Sturmian bounds for H₅⁴⁺ as a piece of the body-centred cubic lattice

Nuclei 1–5, each of charge 1, are fixed at (0,0,1), (1,1,0), (1,3,0), (2,2,1) and (3,3,2), in units of 2/√3. An electron in ℝ³, at distances r₁, …, r₅ from them, has H = −½Δ − 1/r₁ − … − 1/r₅ in atomic units. We enclose its ground energy E.

Bounds are rounded outwards (lower ones down, upper ones up), and the ratios Mv/v up for E's lower bound and down for its upper one. Gaps and percentages of −E come from the printed bounds.

The point group is C₁, and no two sites are equivalent. The table gives the distances Rᵢⱼ, the potential of the other charges Zⱼ, and ⟨H⟩ (rounded up) in each nucleus's own 1s orbital. Distances, overlaps and matrices are shown rounded, but used unrounded.
site | to 1 | to 2 | to 3 | to 4 | to 5 | Σ Zⱼ/Rᵢⱼ | 1s energy
1 | 0 | 2 | 3.83 | 3.27 | 5.03 | 1.27 | −1.73
2 | 2 | 0 | 2.31 | 2 | 4 | 1.68 | −2.11
3 | 3.83 | 2.31 | 0 | 2 | 3.27 | 1.50 | −1.95
4 | 3.27 | 2 | 2 | 0 | 2 | 1.81 | −2.22
5 | 5.03 | 4 | 3.27 | 2 | 0 | 1.25 | −1.72
Site 4 gives E ≤ −2.22, and merging all 5 units of charge gives E ≥ −12.5.

In the inner product of −½Δ + k²/2, k/rᵢ = Σₙ Pᵢₙ/n, where Pᵢₙ projects on the n² Sturmians of shell n about site i (hydrogen orbitals, all with exponent k). So H ≥ −k²/2 exactly when K = Σ ZᵢPᵢₙ/n is at most k (Birman–Schwinger). Past shell N, replacing 1/n by 1/(N+1) raises K and gives a lower bound on E, while replacing it by 0 gives an upper bound. As Σₙ Pᵢₙ = 1, either leaves a finite matrix.

For N = 1, K ≤ 2.5 + ½Σ ZᵢPᵢ₁, and that sum's nonzero eigenvalues are those of Mᵢⱼ = S(Rᵢⱼ)Zⱼ, with the overlap S(R) = (1+kR)e^(−kR). For a positive v, the top one lies between the least and greatest (Mv)ᵢ/vᵢ (Collatz–Wielandt). At k = 3.05, S(2) = 0.016, S(2.31) = 0.0070, S(3.27) = 0.00052 and the rest are under 0.0005. Here are M and a v:
M | 1 | 2 | 3 | 4 | 5 | v | Mv/v
1 | 1 | 0.016 | <0.001 | 0.001 | <0.001 | 1 | 1.017
2 | 0.016 | 1 | 0.007 | 0.016 | <0.001 | 1 | 1.039
3 | <0.001 | 0.007 | 1 | 0.016 | 0.001 | 1 | 1.024
4 | 0.001 | 0.016 | 0.016 | 1 | 0.016 | 1 | 1.049
5 | <0.001 | <0.001 | 0.001 | 0.016 | 1 | 1 | 1.017
So K ≤ 2.5 + 1.049/2 ≤ 3.05, and E ≥ −4.65125.
For the upper bound, K ≥ Σ ZᵢPᵢ₁. At k = 1.45, S(2) = 0.215, S(2.31) = 0.153, S(3.27) = 0.050, S(3.83) = 0.025, S(4) = 0.021 and S(5.03) = 0.0056. Here are M and a v:
M | 1 | 2 | 3 | 4 | 5 | v | Mv/v
1 | 1 | 0.215 | 0.025 | 0.050 | 0.006 | 2 | 1.466
2 | 0.215 | 1 | 0.153 | 0.215 | 0.021 | 3 | 1.595
3 | 0.025 | 0.153 | 1 | 0.215 | 0.050 | 3 | 1.489
4 | 0.050 | 0.215 | 0.215 | 1 | 0.215 | 4 | 1.454
5 | 0.006 | 0.021 | 0.050 | 0.215 | 1 | 2 | 1.541
So K reaches 1.454 ≥ 1.45, and E ≤ −1.05125.

More shells, with k tuned, give these bounds in interval arithmetic.
N | functions | tail 5/(N+1) | lower | upper | gap/(−E) | time
1 | 5 | 5/2 | −4.56 | −1.09 | 145% | 40 ms
2 | 25 | 5/3 | −2.95 | −1.57 | 58% | 30 ms
3 | 70 | 5/4 | −2.55 | −1.98 | 24% | 40 ms
4 | 150 | 1 | −2.46 | −2.22 | 10% | 70 ms
6 | 455 | 5/7 | −2.413 | −2.371 | 1.8% | 0.3 s
8 | 1020 | 5/9 | −2.405 | −2.387 | 0.75% | 1.3 s
10 | 1925 | 5/11 | −2.4019 | −2.3926 | 0.39% | 5.2 s
From N = 6 to 10 the gap falls like N^−3.0. The upper bound passes site 4's −2.22 by N = 6. An uncertified Ritz calculation in 251 Gaussians gives −2.3985.

A cut only misprices the weight beyond it. Here, uncertified, are the N = 10 trial state's weights ⟨Pᵢₙ⟩ in percent, the Gaussians' ⟨1/rᵢ⟩ = −∂E/∂Zᵢ, and the same derivative of the N = 2 lower bound.
site | n=1 | 2 | 3 | 4 | 5 | 6 | n>6 | ⟨1/rᵢ⟩ | at N=2
1 | 2.2 | 7.8 | 20.8 | 30.3 | 22.5 | 9.0 | 7.4 | 0.379 | 0.776
2 | 25.0 | 29.9 | 26.8 | 13.0 | 2.4 | 1.0 | 1.9 | 0.735 | 1.13
3 | 14.3 | 26.9 | 34.6 | 17.6 | 2.7 | 1.5 | 2.4 | 0.618 | 0.987
4 | 41.5 | 33.0 | 17.9 | 4.6 | 1.4 | 0.5 | 1.1 | 0.910 | 1.29
5 | 2.5 | 8.9 | 23.1 | 31.0 | 20.2 | 7.3 | 7.0 | 0.393 | 0.787
So ⟨−½Δ⟩ ≈ −2.399 + 0.379 + 0.735 + 0.618 + 0.910 + 0.393 ≈ 0.64. Cutting only some sites from 6 shells to 2 drops the lower bound from −2.413 to −2.562 for {1} (6.2% of −E), −2.554 for {5} (5.9%), −2.464 for {3} (2.1%), −2.454 for {2} (1.7%) and −2.434 for {4} (0.88%).

Changing the charge of {4}, at N = 6:
charge | E
0.25 | [−1.893, −1.848]
0.5 | [−2.039, −1.998]
0.75 | [−2.207, −2.169]
1 | [−2.413, −2.371]
1.25 | [−2.677, −2.615]
1.5 | [−3.02, −2.90]
E is concave in it, with slope −⟨1/r₄⟩. So the chords from 1 to 0.5 and 1.25 prove 0.66 ≤ ⟨1/r₄⟩ ≤ 1.23.